Lowest level of a dodecomino with hard, attractive and free walls

· A · · ·
B C D · ·
E F G H I
J K L · ·

In the union of these 12 unit squares, a particle has the energy ∫|∇ψ|² + ∮αψ², so that ∂ψ/∂n + αψ = 0 on the boundary. Here α = 0 (free, or Neumann) along the right of D and the bottom of HI; α = −1 along the right of L, the top of HI and the right of I; and α = ∞ (hard, ψ = 0) on every other wall. Bound the lowest eigenvalue λ, in the continuum, and decide its sign. Then bound the probabilities of some well-occupied squares.

Bounds, including those on probabilities, are rounded outwards (lower ones down, upper ones up). Gaps and the probabilities' ranges come from the printed numbers.

Along a straight run of squares, the energy per unit probability is at least the lowest level of an interval with the same length and end coefficients.

direction | runs | length | α at the ends | level ≥
along x | A | 1 | ∞, ∞ | 9.8696
along x | BCD | 3 | 0, ∞ | 0.2741
along x | EFGHI | 5 | −1, ∞ | −0.9999
along x | JKL | 3 | −1, ∞ | −0.9899
along y | ACFK | 4 | ∞, ∞ | 0.6168
along y | BEJ, DGL | 3 | ∞, ∞ | 1.0966
along y | H, I | 1 | −1, 0 | −1.4393

No square's two runs are cheaper than H's, so slicing gives λ ≥ −2.4392.

From above, try a piecewise bilinear ψ with these corner values:

 ·  0  0  ·  ·  ·
 0  0  0  0  ·  ·
 0  0  0  1  7 20
 0  0  0  1  4 11
 0  0  0  0  ·  ·

Summed over A to L, ∫|∇ψ|² = (0 + 0 + 0 + 4 + 0 + 0 + 6 + 144 + 852 + 0 + 0 + 4)/6 = 505/3 and ∫ψ² = (0 + 0 + 0 + 4 + 0 + 0 + 12 + 450 + 4386 + 0 + 0 + 4)/36 = 1214/9. The integral of ψ² is 1388/3 where α = −1. So λ ≤ −2649/1214 ≤ −2.182.

Hersch's method gives each shared edge its own number p, and adds p∫ψ² over that edge to the energy on one side and −p∫ψ² on the other, which changes nothing in total. Each square then separates into intervals with these Robin coefficients at their ends (α at walls), and λ is at least the lowest square's level. The table gives each interval's two coefficients and its ground state, with rounded constants and coordinates measured within the square, and adds up the exact levels, each rounded down.

square | x ends: ground state | y ends: ground state | level ≥
A | (∞, ∞): sin(πx) | (−3.51, ∞): sinh(3.50(1−y)) | 9.8696 − 12.2756 = −2.4060
B | (∞, −2.065): sinh(1.99x) | (−0.421, ∞): sin(1.24(1−y)) | −3.9566 + 1.5490 = −2.4076
C | (2.065, −1.904): sinh(1.90x + 1.6) | (−0.189, 3.51): sin(1.10(1−y) + 0.30) | −3.6118 + 1.2039 = −2.4079
D | (1.904, 0): cos(1.06(1−x)) | (−1.97, ∞): sinh(1.88(1−y)) | 1.1278 − 3.5360 = −2.4082
E | (∞, −1.942): sinh(1.85x) | (0.697, 0.421): cos(1.00y − 0.61) | −3.4148 + 1.0078 = −2.4070
F | (1.942, −1.687): sinh(1.68x + 1.3) | (0.234, 0.189): cos(0.639y − 0.35) | −2.8173 + 0.4080 = −2.4093
G | (1.687, −2.241): cosh(2.25x + 0.97) | (1.502, 1.97): cos(1.63y − 0.75) | −5.0542 + 2.6449 = −2.4093
H | (2.241, −1.098): sinh(0.985x + 0.47) | (0, −1): cosh(1.20y) | −0.9700 − 1.4393 = −2.4093
I | (1.098, −1): sinh(0.985x + 1.5) | (0, −1): cosh(1.20y) | −0.9702 − 1.4393 = −2.4095
J | (∞, −1.907): sinh(1.81x) | (∞, −0.697): sin(0.925y) | −3.2650 + 0.8558 = −2.4092
K | (1.907, −2.091): cosh(2.09x + 1.5) | (∞, −0.234): sin(1.41y) | −4.3848 + 1.9764 = −2.4084
L | (2.091, −1): sinh(0.862x + 0.44) | (∞, −1.502): sinh(1.29y) | −0.7425 − 1.6659 = −2.4084

Hence λ ≥ −2.4095, set by I. Subdividing tightens this. Each row below uses the optimal p on its grid for the lower bound, and Rayleigh–Ritz with piecewise biquadratic functions for the upper one. The best trial state's kinetic energy is 1.68. Graded parts grow as 1:3:5:… from both ends.

parts per side | numbers p | functions | lower | upper | gap/kinetic energy | time
1 | 15 | 44 | −2.4094 | −2.4004 | 0.54% | 9 ms
2 equal | 78 | 184 | −2.4082 | −2.4041 | 0.24% | 20 ms
4 graded | 348 | 752 | −2.4062 | −2.4050 | 0.071% | 50 ms
8 graded | 1464 | 3040 | −2.40554 | −2.40526 | 0.017% | 0.2 s
16 graded | 6000 | 12224 | −2.405363 | −2.405294 | 0.0041% | 0.9 s

The attraction pulls λ below zero, which the bilinear trial state is the first to prove.

Add a potential ±v where the ground state has probability P. As a trial state it gives λ(±v) ≤ λ ± vP, so with λ ≤ −2.405294, Hersch's lower bounds on λ(+v) and λ(−v) confine P.

place | v | λ(+v) ≥ | λ(−v) ≥ | proved range of P | best trial state
I | 0.1 | −2.315785 | −2.495408 | 89.5% to 90.2% | 89.8%
H | 0.1 | −2.395799 | −2.415333 | 9.4% to 10.1% | 9.8%